Euler–Rayleigh sums for a confined well on the half-line

(a) A particle on the half-line is kept in 0 < x < 1, with ψ(0) = 0 and ∂ψ/∂n = −2ψ at x = 1. It has H = p² − λv, with ħ = 1 and v = (1 − x)(1 + 2x). Enclose the coupling λ₁ above which it has a negative level. Also bound the next such coupling λ₂ with the same symmetry.
(b) As in (a), with v = (1 − x)(1 + 3x).
(c) As in (a), with v = (1 − x)(1 + 4x).

Bounds are rounded outwards (lower ones down, upper ones up). Gaps and percentages come from the rounded numbers as printed.

(a) Writing ψ = xf(x) makes f a radial function in 3 dimensions, with ∇²f = f″ + 2f′/x and weight x². The wall sets f′(1) = −3f(1). The regular solution of −∇²f = λvf is Σ(−λ)ᵏfₖ, with f₀ = 1, and each xⁿ in vfₖ puts xⁿ⁺²/((n + 2)(n + 3)) into fₖ₊₁. With cₖ = fₖ(1) + fₖ′(1)/3, Σ(−λ)ᵏcₖ is entire of order ½ and equals Π(1 − λ/λⱼ). Newton's identities give sₖ = Σλⱼ⁻ᵏ, and sₖ^(−1/k) < λ₁ < sₖ₋₁/sₖ.

Order 1:
  f₁ = x²/6 + x³/12 − x⁴/10
  c₁ = 5/18 + 1/6 − 7/30 = 19/90
  s₁ = c₁ = 19/90
so λ₁ ≥ 4.73.

Order 2:
  f₂ = x⁴/120 + x⁵/120 − x⁶/120 − x⁷/210 + x⁸/360
  c₂ = 7/360 + 1/45 − 1/40 − 1/63 + 11/1080 = 83/7560
  s₂ = c₁s₁ − 2c₂ = 361/8100 − 83/3780 = 641/28350
so λ₁ ≥ 6.65 and λ₁ ≤ 9.34.

Order 3:
  f₃ = x⁶/5040 + x⁷/3360 − x⁸/4320 − x⁹/3024 + 37x¹⁰/277200 + 31x¹¹/332640 − x¹²/28080
  c₃ = 1/1680 + 1/1008 − 11/12960 − 1/756 + 481/831600 + 31/71280 − 1/5616 = 16283/64864800
  s₃ = c₁s₂ − c₂s₁ + 3c₃ = 12179/2551500 − 1577/680400 + 16283/21621600 = 9365651/2918916000
so λ₁ ≥ 6.779 and λ₁ ≤ 7.047.

So 6.779 ≤ λ₁ ≤ 7.047, a gap of 3.9% of λ₁ itself. Numerically (uncertified) λ₁ ≈ 6.7963. On the same scale the lower bounds 4.730, 6.650 and 6.779 miss it by 30%, 2.2% and 0.25%, and the upper bounds 9.340 and 7.047 by 37% and 3.7%.

Removing the first term from s₂, which works best, gives λ₂ ≥ (641/28350 − 1/7.047²)^(−1/2) ≥ 20.1, against about 36.0 (uncertified).

(b) Order 1:
  f₁ = x²/6 + x³/6 − 3x⁴/20
  c₁ = 5/18 + 1/3 − 7/20 = 47/180
  s₁ = c₁ = 47/180
so λ₁ ≥ 3.82.

Order 2:
  f₂ = x⁴/120 + x⁵/60 − 19x⁶/2520 − x⁷/70 + x⁸/160
  c₂ = 7/360 + 2/45 − 19/840 − 1/21 + 11/480 = 167/10080
  s₂ = c₁s₁ − 2c₂ = 2209/32400 − 167/5040 = 1987/56700
so λ₁ ≥ 5.34 and λ₁ ≤ 7.46.

Order 3:
  f₃ = x⁶/5040 + x⁷/1680 + x⁸/90720 − x⁹/1134 + x¹⁰/369600 + 31x¹¹/73920 − x¹²/8320
  c₃ = 1/1680 + 1/504 + 11/272160 − 2/567 + 13/1108800 + 31/15840 − 1/1664 = 358271/778377600
  s₃ = c₁s₂ − c₂s₁ + 3c₃ = 93389/10206000 − 7849/1814400 + 358271/259459200 = 646883/104247000
so λ₁ ≥ 5.441 and λ₁ ≤ 5.648.

So 5.441 ≤ λ₁ ≤ 5.648, a gap of 3.8% of λ₁ itself. Numerically (uncertified) λ₁ ≈ 5.4542. On the same scale the lower bounds 3.820, 5.340 and 5.441 miss it by 30%, 2.1% and 0.24%, and the upper bounds 7.460 and 5.648 by 37% and 3.6%.

Removing the first term from s₂, which works best, gives λ₂ ≥ (1987/56700 − 1/5.648²)^(−1/2) ≥ 16.4, against about 29.5 (uncertified).

(c) Order 1:
  f₁ = x²/6 + x³/4 − x⁴/5
  c₁ = 5/18 + 1/2 − 7/15 = 14/45
  s₁ = c₁ = 14/45
so λ₁ ≥ 3.21.

Order 2:
  f₂ = x⁴/120 + x⁵/40 − x⁶/360 − x⁷/35 + x⁸/90
  c₂ = 7/360 + 1/15 − 1/120 − 2/21 + 11/270 = 22/945
  s₂ = c₁s₁ − 2c₂ = 196/2025 − 44/945 = 712/14175
so λ₁ ≥ 4.461 and λ₁ ≤ 6.194.

Order 3:
  f₃ = x⁶/5040 + x⁷/1120 + 7x⁸/12960 − 23x⁹/15120 − 2x¹⁰/3465 + 31x¹¹/27720 − x¹²/3510
  c₃ = 1/1680 + 1/336 + 77/38880 − 23/3780 − 26/10395 + 31/5940 − 1/702 = 29593/38918880
  s₃ = c₁s₂ − c₂s₁ + 3c₃ = 1424/91125 − 44/6075 + 29593/12972960 = 31130873/2918916000
so λ₁ ≥ 4.543 and λ₁ ≤ 4.7097.

So 4.5430 ≤ λ₁ ≤ 4.7097, a gap of 3.7% of λ₁ itself. Numerically (uncertified) λ₁ ≈ 4.55286. On the same scale the lower bounds 3.2100, 4.4610 and 4.5430 miss it by 29%, 2.0% and 0.22%, and the upper bounds 6.1940 and 4.7097 by 36% and 3.4%.

Removing the first term from s₂, which works best, gives λ₂ ≥ (712/14175 − 1/4.7097²)^(−1/2) ≥ 13.9, against about 25.0 (uncertified).